Free energy of the Ising model with couplings of both signs on the diamond lattice with two types of bond

The infinite diamond lattice has sites A and B in each cell (x,y,z). With a bare letter meaning cell 0, the bonds of type 1 are the translates of A–B, A–B(−1,0,0) and A–B(0,−1,0); those of type 2 are the translates of A–B(0,0,−1). Each site has a spin + or −, and δᵢⱼ is 1 for equal spins and 0 otherwise. The Boltzmann weight has a factor (3/4)^δᵢⱼ for each bond of type 1 and (5/3)^δᵢⱼ for each bond of type 2. Up to a shift of the energy's zero, that is H = −ΣJσᵢσⱼ with βJ₁ = −0.144 and βJ₂ = 0.255. Z sums these weights on a box of N sites with free boundaries. Bound p = lim (ln Z)/N, which is −βf per site.

Bounds are rounded outwards (lower ones down, upper ones up). Gaps and percentages come from the printed numbers.

The best product state found is uniform. By Gibbs–Bogoliubov, p is at least any state's entropy plus its mean log weight, here ln 2 + (3/4) ln(3/4) + (1/4) ln(5/3), so p ≥ 0.6050.

Order the sites by z, then y, then x, then letter, and write the weight as a product of one factor W per site, which depends on that site and on a few earlier ones, its shield. Summing over the last site turns its W into a number R(shield), and so on backwards, so each site multiplies Z by between min R and max R. Moving a positive factor from some sites in one W to their translates in another leaves p unchanged, and can make R more even. Each site is numbered 0, and its shield 1, 2, … is the first k of its list, but always includes those before the semicolon, with which it interacts.
A: B(−1,0,0), B(0,−1,0), B(0,0,−1); B(0,1,−1), B(1,0,−1), B(1,−1,0), B(1,1,−1), B(0,2,−1), B(−1,2,−1), B(−1,1,−1), B(2,0,−1), B(2,−1,0)
B: A; B(0,1,−1), B(1,0,−1), B(1,−1,0), B(−1,0,0), B(1,1,−1), B(0,−1,0), B(0,2,−1), B(−1,2,−1), B(−1,1,−1), B(2,0,−1), B(2,−1,0)
Shield states are listed up to reversing all spins.

With nothing moved, only the sites that interact with site 0 matter.
A: W = (3/4)^(δ₀₁ + δ₀₂) · (5/3)^δ₀₃, so R(+++) = 15/16 + 1 = 31/16, R(++−) = 9/16 + 5/3 = 107/48, R(+−+) = R(+−−) = 5/4 + 3/4 = 2.
B: W = (3/4)^δ₀₁, and R = 3/4 + 1 = 7/4 always.
Hence 31/16 × 7/4 ≤ e^(2p) ≤ 107/48 × 7/4, and 0.610 ≤ p ≤ 0.681.

At k = 2, move factors from 2,3 of A to 0,2 of B.
A: W = (3/4)^(δ₀₁ + δ₀₂) · (5/3)^δ₀₃ · (19/18)^δ₂₃, so R(+++) = 95/96 + 19/18 = 589/288, R(++−) = 9/16 + 5/3 = 107/48, R(+−+) = 5/4 + 3/4 = 2, R(+−−) = 19/24 + 95/72 = 19/9.
B: W = (3/4)^δ₀₁ · (18/19)^δ₀₂, so R(++) = 27/38 + 1 = 65/38, R(+−) = 3/4 + 18/19 = 129/76.
Hence 2 × 129/76 ≤ e^(2p) ≤ 107/48 × 65/38, and 0.611 ≤ p ≤ 0.670.

At k = 3, move factors from 1,3 of A to 0,3 of B; 2,3 of A to 0,2 of B and 2,3 of B to 1,2 of A.
A: W = (3/4)^(δ₀₁ + δ₀₂) · (5/3)^δ₀₃ · (15/14)^(δ₁₃ + δ₂₃) · (55/56)^δ₁₂, so R(+++) = 1.057 + 1.127 = 2.184, R(++−) = 0.552 + 1.637 = 2.189, R(+−+) = R(+−−) = 1.339 + 0.804 = 2.143.
B: W = (3/4)^δ₀₁ · (14/15)^(δ₀₂ + δ₀₃) · (56/55)^δ₂₃, so R(+++) = 0.665 + 1.018 = 1.683, R(++−) = R(+−+) = 0.700 + 0.933 = 1.633, R(+−−) = 0.764 + 0.887 = 1.651.
Hence, rounding outwards, 2.142 × 1.633 ≤ e^(2p) ≤ 2.190 × 1.684, and 0.626 ≤ p ≤ 0.653.

At k = 4, move factors from 1,2 of A to 0,4 of B; 1,3 of A to 0,3 of B; 2,3 of A to 0,2 of B and 1,2 of B to 0,4 of A.
A: W = (3/4)^(δ₀₁ + δ₀₂) · (5/3)^δ₀₃ · (25/26)^δ₁₂ · (15/14)^(δ₁₃ + δ₂₃) · (134/133)^δ₀₄, so R(++++) = 1.0426 + 1.1038 ≈ 2.146, R(+++−) = 1.035 + 1.112 = 2.147, R(++−+) = 0.54493 + 1.60256 ≈ 2.147, R(++−−) = 0.54087 + 1.61461 ≈ 2.155, R(+−++) = R(+−−−) = 1.349 + 0.804 = 2.153, R(+−+−) = R(+−−+) = 1.339 + 0.810 = 2.149.
B: W = (3/4)^δ₀₁ · (26/25)^δ₀₄ · (14/15)^(δ₀₂ + δ₀₃) · (133/134)^δ₁₂, so R(++++) = 1.667, R(+++−) = 0.6485 + 1.0322 ≈ 1.681, R(++−+) = 0.723 + 0.926 = 1.649, R(++−−) = 1.658, R(+−++) = 1.661, R(+−+−) = 1.671, R(+−−+) = 1.651, R(+−−−) = 1.656.
Hence, rounding outwards, 2.146 × 1.648 ≤ e^(2p) ≤ 2.156 × 1.681, and 0.631 ≤ p ≤ 0.644.

Next, arbitrary moved factors are optimized for each side separately, the lower one by a local search. The upper bound is then the Markov entropy decomposition, which replaces the entropy per site by that of a site given its shield. Gaps are relative to Δ = p − 0.6051, the gain over uniformly random states, which is 0.0316 at the midpoint of the best bounds.
k | shield states | p ≥ | p ≤ | gap/Δ | time
1 | 5 | 0.610 | 0.681 | 225% | 0.06 s
2 | 6 | 0.617 | 0.659 | 133% | 0.07 s
3 | 8 | 0.626 | 0.652 | 82% | 0.07 s
4 | 16 | 0.6336 | 0.6403 | 21% | 0.08 s
6 | 64 | 0.6356 | 0.6385 | 9.2% | 0.1 s
8 | 256 | 0.6359 | 0.6376 | 5.4% | 0.2 s
10 | 1,024 | 0.63633 | 0.63717 | 2.7% | 2 s
12 | 4,096 | 0.63667 | 0.63681 | 0.44% | 21 s

Adding B(0,1,−1) for A and B(1,−1,0) for B at k = 4 divides the gap by 3.9, while adding B(1,0,−1) for B at k = 3 removes 38% of it. The Bethe approximation, 0.63669, is not excluded by the bounds. At k = 8, the upper bound is 0.681 with nothing moved, no better with one-site factors and 0.6376 with pairs, as with all factors.

The local distribution that attains the k = 12 upper bound has, uncertified, ⟨δᵢⱼ⟩ = 0.427 on type 1 and ⟨δᵢⱼ⟩ = 0.626 on type 2, against 0.500 and 0.500 in the product state. With the weight (5/3)^(δᵢⱼ) changed to w^(δᵢⱼ), w = 100/63 gives p ≤ 0.62169 and w = 7/4 gives p ≤ 0.65222. As p is convex in ln w, with slope (1/2)⟨δᵢⱼ⟩ on type 2, chords to p ≥ 0.63667 prove 0.614 ≤ ⟨δᵢⱼ⟩ ≤ 0.638, averaged over bonds of type 2.